Four electrons on a sphere

Four electrons move on a continuous sphere of radius R = 1.5 bohr. In units of R and ħ²/mR², and with angular momenta l, H = Σ½lᵢ² + ΣV over six pairs, with V = 1.5/r along the chord r. E is the lowest level of symmetry ⁵Fᵉ.

Bounds are rounded outwards (lower ones down, upper ones up). Gaps come from the printed numbers.

Shells l = 0, 1, 2, 3, … have energies 0, 1, 3, 6, … This symmetry first occurs in the configuration sp²d, and has 1, 1, 2, 3, 1, 6, 1, … multiplets at kinetic energies 5, 8, 9, 10, 12, 13, 14, … So r ≤ 2 gives E ≥ 5 + 6 × 0.75 = 9.5.

In Legendre polynomials 1/r = ΣPₖ and r = 4/3 − (4/5)P₁ − (4/21)P₂ − (4/45)P₃ − … By exchange symmetry and angular momentum J, that state and the first of some other symmetries have these numbers of pairs.
pair | J | ⟨1/r⟩ = ⟨P₀⟩ + ⟨P₁⟩ + … | ⟨r⟩ | ⁵Fᵉ | ⁵Dᵉ | ³Gᵉ | ¹Gᵉ
sp, antisymmetric | 1 | 1 − 1/3 = 2/3 | 8/5 | 2 | 2 | 3/2 | 3/2
sp, symmetric | 1 | 1 + 1/3 = 4/3 | 16/15 | 0 | 0 | 1/2 | 1/2
sd, antisymmetric | 2 | 1 + 0 − 1/5 = 4/5 | 48/35 | 1 | 1 | 1 | 0
sd, symmetric | 2 | 1 + 0 + 1/5 = 6/5 | 136/105 | 0 | 0 | 0 | 1
p², antisymmetric | 1 | 1 + 0 − 1/5 = 4/5 | 48/35 | 1 | 1 | 0 | 0
p², symmetric | 2 | 1 + 0 + 1/25 = 26/25 | 232/175 | 0 | 0 | 1 | 1
pd, antisymmetric | 1 | 1 − 1/15 + 1/5 − 9/35 = 92/105 | 48/35 | 0 | 9/10 | 0 | 0
pd, antisymmetric | 2 | 1 + 1/5 − 1/5 − 3/35 = 32/35 | 128/105 | 2/3 | 1/6 | 0 | 0
pd, antisymmetric | 3 | 1 − 2/5 + 2/35 − 3/245 = 158/245 | 1208/735 | 4/3 | 14/15 | 3/2 | 3/2
pd, symmetric | 3 | 1 + 2/5 + 2/35 + 3/245 = 72/49 | 736/735 | 0 | 0 | 1/2 | 1/2
For ⁵Fᵉ, first order is 5 + 1.5 × (1.3333 + 0.8000 + 0.8000 + 0.6095 + 0.8599), so E ≤ 11.605. Bazley's V ≥ Π(ΠV⁻¹Π)⁻¹Π, with Π projecting on this configuration, puts 1/⟨r⟩ for ⟨1/r⟩, giving 5 + 1.5 × (1.2500 + 0.7292 + 0.7292 + 0.5469 + 0.8113) ≈ 11.100, but the untouched levels start at 8, so only that much is proved.

Projecting V + c on all products under a kinetic cut leaves the others above cut − 6c. For example 1/(V + 4.2) ≈ 0.182 − 0.0338P₁ − 0.0233P₂ − 0.0171P₃ − … Against Rayleigh–Ritz there, relative to the Coulomb shift 6.51:
cut | multiplets | c | lower | upper | gap | time
9 | 2 | 0 | 9.000 | 11.596 | 40% | 20 ms
13 | 8 | 0.2 | 11.427 | 11.527 | 1.5% | 60 ms
17 | 23 | 0.9 | 11.472 | 11.513 | 0.63% | 0.15 s
22 | 51 | 1.7 | 11.487 | 11.509 | 0.34% | 0.29 s
28 | 110 | 2.7 | 11.495 | 11.506 | 0.17% | 0.67 s
37 | 233 | 4.2 | 11.4991 | 11.5052 | 0.094% | 3.7 s
At the last cut c = 0 would give 11.4929. Altogether 11.4991 ≤ E ≤ 11.5052. In the trial state's main configurations, the projected (and trial) state has weight 0.984 (0.983) in sp²d, 0.005 (0.005) in spdf, 0.004 (0.004) in p³f, 0.004 (0.004) in sd³ and 0.002 (0.002) in p²d², and its pairs average P₁ ≈ −0.204 (−0.205), P₂ ≈ −0.085 (−0.086) and P₃ ≈ −0.002 (−0.002).

The same method encloses those other symmetries' lowest levels.
symmetry | first in | first order | lowest level | against E
⁵Dᵉ | sp²d | 5 + 1.5 × (1.3333 + 0.8000 + 0.8000 + 0.7886 + 0.1524 + 0.6019) ≈ 11.714 | [11.607, 11.619] | 0.1018 to 0.1199 above
³Gᵉ | sp²d | 5 + 1.5 × (1.0000 + 0.6667 + 0.8000 + 1.0400 + 0.9673 + 0.7347) ≈ 12.813 | [12.14, 12.25] | 0.6348 to 0.7509 above
¹Gᵉ | sp²d | 5 + 1.5 × (1.0000 + 0.6667 + 1.2000 + 1.0400 + 0.9673 + 0.7347) ≈ 13.413 | [12.31, 12.43] | 0.8048 to 0.9309 above